A correlation in the three-state Potts antiferromagnet on the honeycomb lattice

The infinite honeycomb lattice has sites A and B in each cell (x,y). The bonds are A–B, A–B(−1,0), A–B(0,−1) and their translates, where a bare letter means cell 0. Each site has one of the colours a, b, c, and δᵢⱼ is 1 for equal colours and 0 otherwise. The Boltzmann weight has a factor (1/6)^δᵢⱼ for each bond. Bound ⟨δᵢⱼ⟩ on sites A and B(−1,0), averaged over the lattice's symmetries, in any periodic Gibbs state.

Bounds are rounded outwards (lower ones down, upper ones up), and the gaps between them come from the printed numbers.

Averaging over lattice symmetries and permuting the colours keeps a state Gibbs. In a Gibbs state any finite set of free sites has Boltzmann probabilities given its boundary (the Dobrushin–Lanford–Ruelle equations), but the boundary's distribution is unknown. So any quantity's average lies between its least and greatest conditional mean, and terms that average to zero by symmetry may be added to it first. The tables give these conditional means, with one boundary state for each distinct row of means, and in each ⟨X⟩ is the wanted average.

Let site 0 = A be free, with the boundary 1 = B, 2 = B(−1,0), 3 = B(0,−1). Take X = (δ₀₁ + δ₀₂ + δ₀₃)/3.
boundary | odds a:b:c | X
aaa | 1:216:216 | 1/433
aab | 1:6:36 | 8/129
abc | 1:1:1 | 1/3
X is least at aaa, so ⟨X⟩ ≥ 1/433. X is greatest at abc, so ⟨X⟩ ≤ 1/3.

Let sites 0 = B(−1,0) and 1 = A be free, with the boundary 2 = A(−1,0), 3 = A(−1,1), 4 = B, 5 = B(0,−1). Take X = δ₀₁ and Y = (δ₀₂ + δ₀₃ + δ₁₄ + δ₁₅)/4. By symmetry ⟨X⟩ = ⟨Y⟩.
boundary | X | Y | X − (4/9)(X − Y) | X + (2/5)(X − Y)
aaaa | 0.1364 | 0.0228 | 0.086 | 0.182
aaab | 0.113 | 0.087 | 0.101 | 0.123
aabb | 0.0544 | 43/4189 | 0.035 | 0.072
aabc | 13/519 | 23/519 | 157/4671 | 0.017
abab | 19/97 | 43/194 | 0.207 | 18/97
abac | 13/319 | 61/638 | 0.065 | 0.019
X − (4/9)(X − Y) is least at aabc, so ⟨X⟩ ≥ 157/4671. X + (2/5)(X − Y) is greatest at abab, so ⟨X⟩ ≤ 18/97.

Let sites 0 = B(0,−1), 1 = A(1,−1) and 2 = A be free, with the boundary 3 = A(0,−1), 4 = B(1,−1), 5 = B(1,−2), 6 = B, 7 = B(−1,0). Take X = (δ₀₁ + δ₀₂)/2, Y = δ₁₂ and V = (δ₄₅ + δ₆₇)/2. By symmetry ⟨Y⟩ = ⟨V⟩.
boundary | X | Y | V | X + (1/68)(Y − V) | X − (1/17)(Y − V)
aaaaa | 0.1134 | 0.6785 | 1 | 0.109 | 0.132
aaaab | 0.1083 | 0.5790 | 1/2 | 0.109 | 0.104
aaabb | 0.09412 | 0.30409 | 1 | 0.084 | 0.1351
aaabc | 0.086 | 0.150 | 1/2 | 0.081 | 0.107
aabab | 0.0637 | 0.6703 | 0 | 0.074 | 0.024
aabac | 0.1526 | 0.3169 | 0 | 0.157 | 0.134
aabbb | 0.0592 | 0.4750 | 1/2 | 0.059 | 0.061
aabbc | 51/688 | 0.267 | 0 | 0.078 | 0.058
aabcc | 0.114 | 0.212 | 1/2 | 0.110 | 0.131
abbbb | 0.0425 | 0.5631 | 1 | 0.03608 | 0.068
abbbc | 0.0434 | 0.5635 | 1/2 | 0.044 | 0.040
abbcc | 0.0742 | 0.4120 | 1 | 0.066 | 0.109
abcbc | 13/469 | 671/938 | 0 | 0.038 | −0.014
X + (1/68)(Y − V) is least at abbbb, so ⟨X⟩ ≥ 0.0360. X − (1/17)(Y − V) is greatest at aaabb, so ⟨X⟩ ≤ 0.1351.

Using every such identity gives a linear program for the boundary states' probabilities. Each row below adds one set of free sites, which replaces any that it contains. Gaps are relative to |⟨δᵢⱼ⟩ − 1/3|, the distance from random states, which is 0.260 at the Monte Carlo estimate ⟨δᵢⱼ⟩ ≈ 0.073.
region added | unknowns | ⟨δᵢⱼ⟩ ≥ | ⟨δᵢⱼ⟩ ≤ | gap | time
each single site | 3 | 0.002 | 0.334 | 128% | <0.01 s
B(−1,0), A | 8 | 0.033 | 0.185 | 58% | <0.01 s
B(0,−1), A(1,−1), A | 25 | 0.039 | 0.122 | 32% | 0.02 s
A, B, A(1,0), A(0,1) | 31 | 0.039 | 0.108 | 27% | 0.03 s
B(0,−1), A(1,−1), A, B, A(1,0) | 101 | 0.048 | 0.101 | 20% | 0.5 s
B(0,−1), A(1,−1), B(1,−1), A, B, A(1,0) | 53 | 0.048 | 0.101 | 20% | 0.3 s

In row 4, the range is [0.034, 0.127] from one region and its own symmetries alone, the same with identities between single sites and [0.039, 0.111] with those between pairs. With the weight (1/6)^(δᵢⱼ) changed to w^(δᵢⱼ), row 4 gives [0.008, 0.077] at w = 1/20, [0.019, 0.091] at w = 1/10, [0.072, 0.131] at w = 1/4 and [0.140, 0.176] at w = 2/5.